The best order of 6 unequal inverse-square repellers in a linear harmonic trap

6 classical particles move on the x axis: 4 of kind A (charge q = 3, trap energy 1.5x²) and 2 of kind B (charge q = 4, trap energy 2x²). A pair at distance r adds qq′/r². Find the order in the ground state, and enclose its energy E₀.

Bounds, including the cost of other orders, are rounded outwards (lower ones down, upper ones up), and the closest rival's energy down and its slack up. Percentages come from the printed bounds.

Clusters first. Write each trap energy as kx²/2. The k total 20, so Lagrange's identity bounds the trap energy below by Σ_pairs kk′r²/40, and each pair can be minimized alone.
pair | number | energy | best r | minimum
AA | 6 | (9/40)r² + 9/r² | 2.515 | 2.8460
AB | 8 | (3/10)r² + 12/r² | 2.515 | 3.7947
BB | 1 | (2/5)r² + 16/r² | 2.515 | 5.0596
So E₀ ≥ 52.49. The sum of a triple's three such pair energies has the minimum (certified as below) AAA 10.457 (×4), ABA 12.550 (×12), ABB 15.335 (×4). Each pair lies in 4 triples, and dividing the total by 4 gives E₀ ≥ 63.44. The 15 clusters of 4, divided by 6, give 73.04. The 6 clusters of 5, divided by 4, give 81.61.

In a fixed order each pair energy is convex in x′ − x, so it lies above its tangent at trial positions, a constant force 2qq′/r³. The particles then decouple. With G the net force on one from the others, minimizing kx²/2 − Gx gives E ≥ E_trial − Σ (kx − G)²/(2k) for that whole order. Take AABBAA at −3.25, −1.93, −0.66, 0.66, 1.93, 3.25. For each later particle, a row gives the distance, the pair energy and the force on that particle.
A₁ | 1.32, 5.16529, 7.826 | 2.59, 1.78888, 1.381 | 3.91, 0.78492, 0.401 | 5.18, 0.33542, 0.13 | 6.5, 0.21302, 0.066
A₂ | 1.27, 7.44001, 11.717 | 2.59, 1.78888, 1.381 | 3.86, 0.60404, 0.313 | 5.18, 0.33542, 0.13
B₃ | 1.32, 9.18274, 13.913 | 2.59, 1.78888, 1.381 | 3.91, 0.78492, 0.401
B₄ | 1.27, 7.44001, 11.717 | 2.59, 1.78888, 1.381
A₅ | 1.32, 5.16529, 7.826
particle | G | kx | slack
A₁ | −9.804 | −9.75 | 0.00049
A₂ | −5.715 | −5.79 | 0.00094
B₃ | −2.597 | −2.64 | 0.00023
B₄ | 2.597 | 2.64 | 0.00023
A₅ | 5.715 | 5.79 | 0.00094
A₆ | 9.804 | 9.75 | 0.00049
The rows' pair energies sum to 8.28753 + 10.16835 + 11.75654 + 9.22889 + 5.16529, and the trap adds 44.60460. The minimum for AABBAA is therefore in [89.2078, 89.2113].

trial for AABBAA | lower | upper | gap/E₀
equal spacing 1.3 from −3.25, matched to the equilibrium | 88.0 | 89.3 | 1.5%
equilibrium rounded to 0.1 | 79 | 90 | 12%
equilibrium rounded to 0.01 | 89.2078 | 89.2113 | 0.0039%
equilibrium rounded to 0.001 | 89.21089 | 89.21102 | 0.00015%
Measured from the final upper bound, the cluster bounds leave 41%, 29%, 18% and 8.5%.

The closest rival, AAABBA, taken at −3.29, −1.97, −0.81, 0.4, 1.75, 3.2, has the unbalanced forces 0.133, −0.195, −0.115, 0.128, 0.218, −0.159, so it can't go below its energy less its slack, 89.675 − 0.024 = 89.651. Certifying all 9 orders (up to reflection) at their equilibria, in interval arithmetic, took 0.01 s.
rank | order | spacings | E, at least
1 | AABBAA | 1.32, 1.27, 1.32, 1.27, 1.32 | 89.21100
2 | AAABBA | 1.31, 1.16, 1.21, 1.35, 1.44 | 89.673
3 | AABABA | 1.32, 1.26, 1.21, 1.25, 1.44 | 89.681
4 | ABAABA | 1.43, 1.24, 1.11, 1.24, 1.43 | 90.204
5 | AAABAB | 1.31, 1.16, 1.21, 1.24, 1.37 | 90.75
6 | AABAAB | 1.32, 1.26, 1.21, 1.14, 1.36 | 90.81
7 | AAAABB | 1.31, 1.15, 1.11, 1.22, 1.48 | 91.18
8 | ABAAAB | 1.43, 1.24, 1.11, 1.13, 1.36 | 91.35
9 | BAAAAB | 1.35, 1.13, 1.10, 1.13, 1.35 | 92.51
The first equilibrium's energy is at most 89.21101. So 89.21100 ≤ E₀ ≤ 89.21101, and the ground state is AABBAA. Any inequivalent order costs at least 0.46 more, about 0.52% of E₀.